Adsorbed layer on the stuffed honeycomb lattice, with a hard core, V₃, ε_A and ε_B

The infinite stuffed honeycomb lattice consists of the integer points (x, y), of type A where x − y is divisible by 3 and B elsewhere, with metric R² = x² + xy + y². Each site has an occupation n = 0 or 1, and H = Σ V nᵢnⱼ, counting each pair once, with couplings labelled by symmetry class. No two particles may form a pair of class 1, 1′, 2 or 2′. A particle also costs ε_A on type A and ε_B on type B. The particles model adatoms on the top (A) and hollow (B) sites of a close-packed layer, ignoring any lower symmetry of the substrate.

class | R² | example | pairs per site
1 | 1 | (0,0) to (1,0), A–B | 2
1′ | 1 | (1,0) to (0,1), B–B | 1
2 | 3 | (2,0) to (0,1), B–B | 2
2′ | 3 | (0,0) to (1,1), A–A | 1
3 | 4 | (0,0) to (2,0), A–B | 2

Bound the least energy per site E₀ at each coverage θ from 0 to close packing, for (V₃, ε_A, ε_B) = (5, 2, 0) and (3, 0, 2).

With spatial averages θ = ⟨n⟩ and P = ⟨nᵢnⱼ⟩, the energy per site is E = 2V₃P₃ + (1/3)ε_A θ_A + (2/3)ε_B θ_B. An inequality that holds in every state of a small cluster can be averaged over all the cluster's symmetry images. That makes it a linear constraint on these moments in any configuration, periodic or not. Below, a, b, c, … are the values on a cluster's sites, in order, and brackets give the classes of their pairs. Coexisting domains of two structures attain the chord between their points (θ, E). Kanamori's method proves a chord to be E₀ by writing E minus the chord as a sum of nonnegative terms. Overall θ = (θ_A + 2θ_B)/3.

For (5, 2, 0), E = (2/3)θ_A + 10P₃. A search of periodic cells suggests these structures, with moments (θ_A, θ_B, P₃):
I: the empty lattice; (0, 0, 0); θ = 0, E = 0
II: particles only at (0,1), (2,1), with periods (2,2), (−2,4) (12-site 2×2 cell); (0, 1/4, 0); θ = 1/6, E = 0
III: particles only at (0,0), (2,0), (0,2), with periods (2,2), (−2,4) (12-site 2×2 cell); (1/4, 1/4, 1/4); θ = 1/4, E = 8/3

Chord I–II is exact, as E = (2/3)θ_A + 10P₃ ≥ 0.
On the pair a (0,0), b (2,0) [types AB; in class 3], L₁ = ⟨a(1−b)⟩ = θ_A − P₃ ≥ 0.
On the 6-site cluster a (1,−1), b (0,0), c (1,0), d (2,0), e (0,1), f (1,1) [types BABBBA; ab, ac, ad, ae, bc, be, bf, cd, ce, cf, de, df, ef excluded; af, bd in class 3], the integer N = a+b+c+d+e+f has ⟨N⟩ = 2θ_A + 4θ_B and ⟨N²⟩ = 2θ_A + 4θ_B + 4P₃, so (N−1)(N−2) ≥ 0 gives L₂ = 1 − 2θ_A − 4θ_B + 2P₃ ≥ 0.
Chord II–III is exact, as E − (32θ − 16/3) = (2/3)L₁ + (16/3)L₂ ≥ 0.
On the sites of L₁, L₃ = ⟨b(1−a)⟩ = θ_B − P₃ ≥ 0.
Also 1/4 − θ = (1/6)L₁ + (1/4)L₂ + (1/3)L₃, so III is close-packed.

So at chemical potential μ the ground state has θ = 1/6 for 0 < μ < 32. A linear program at fixed θ also bounds E₀, starting from the range that the one-site moments leave each term alone (Fréchet's inequalities). The table gives its bound at the θ of II and III as larger clusters are admitted, and the worst gap there, relative to |E| = 8/3 of III.

θ | 1/6 | 1/4 | gap
each term alone (Fréchet) | 0 | 0 | 100%
plus L on ≤ 6 sites | 0 | 8/3 | 0

For (3, 0, 2), E = (4/3)θ_B + 6P₃. The candidates are:
I: θ = 0, E = 0
IV: particles only at (0,0), with periods (3,0), (0,3) (9-site √3×√3 cell); (1/3, 0, 0); θ = 1/9, E = 0
II: θ = 1/6, E = 1/3
III: θ = 1/4, E = 11/6

Chord I–IV is exact, as E = (4/3)θ_B + 6P₃ ≥ 0.
On the centred hexagon a (1,−1), b (2,−1), c (0,0), d (1,0), e (2,0), f (0,1), g (1,1) [types BAABBBA; ab, ac, ad, ae, af, bc, bd, be, bg, cd, cf, cg, de, df, dg, ef, eg, fg excluded; ag, bf, ce in 3], N = a+b+c+d+e+f+g has ⟨N⟩ = 3θ_A + 4θ_B and ⟨N²⟩ = 3θ_A + 4θ_B + 6P₃, so (N−1)(N−2) ≥ 0 gives L₄ = 1 − 3θ_A − 4θ_B + 3P₃ ≥ 0.
Chord IV–II is exact, as E − (6θ − 2/3) = (2/3)L₄ + 4P₃ ≥ 0.
Chord II–III is exact, as E − (18θ − 8/3) = 2L₂ + (2/3)L₄ ≥ 0.
So θ = 1/9 for 0 < μ < 6 and θ = 1/6 for 6 < μ < 18.

The searches whose results were kept took 0.02 s, with candidate clusters and inequalities already listed.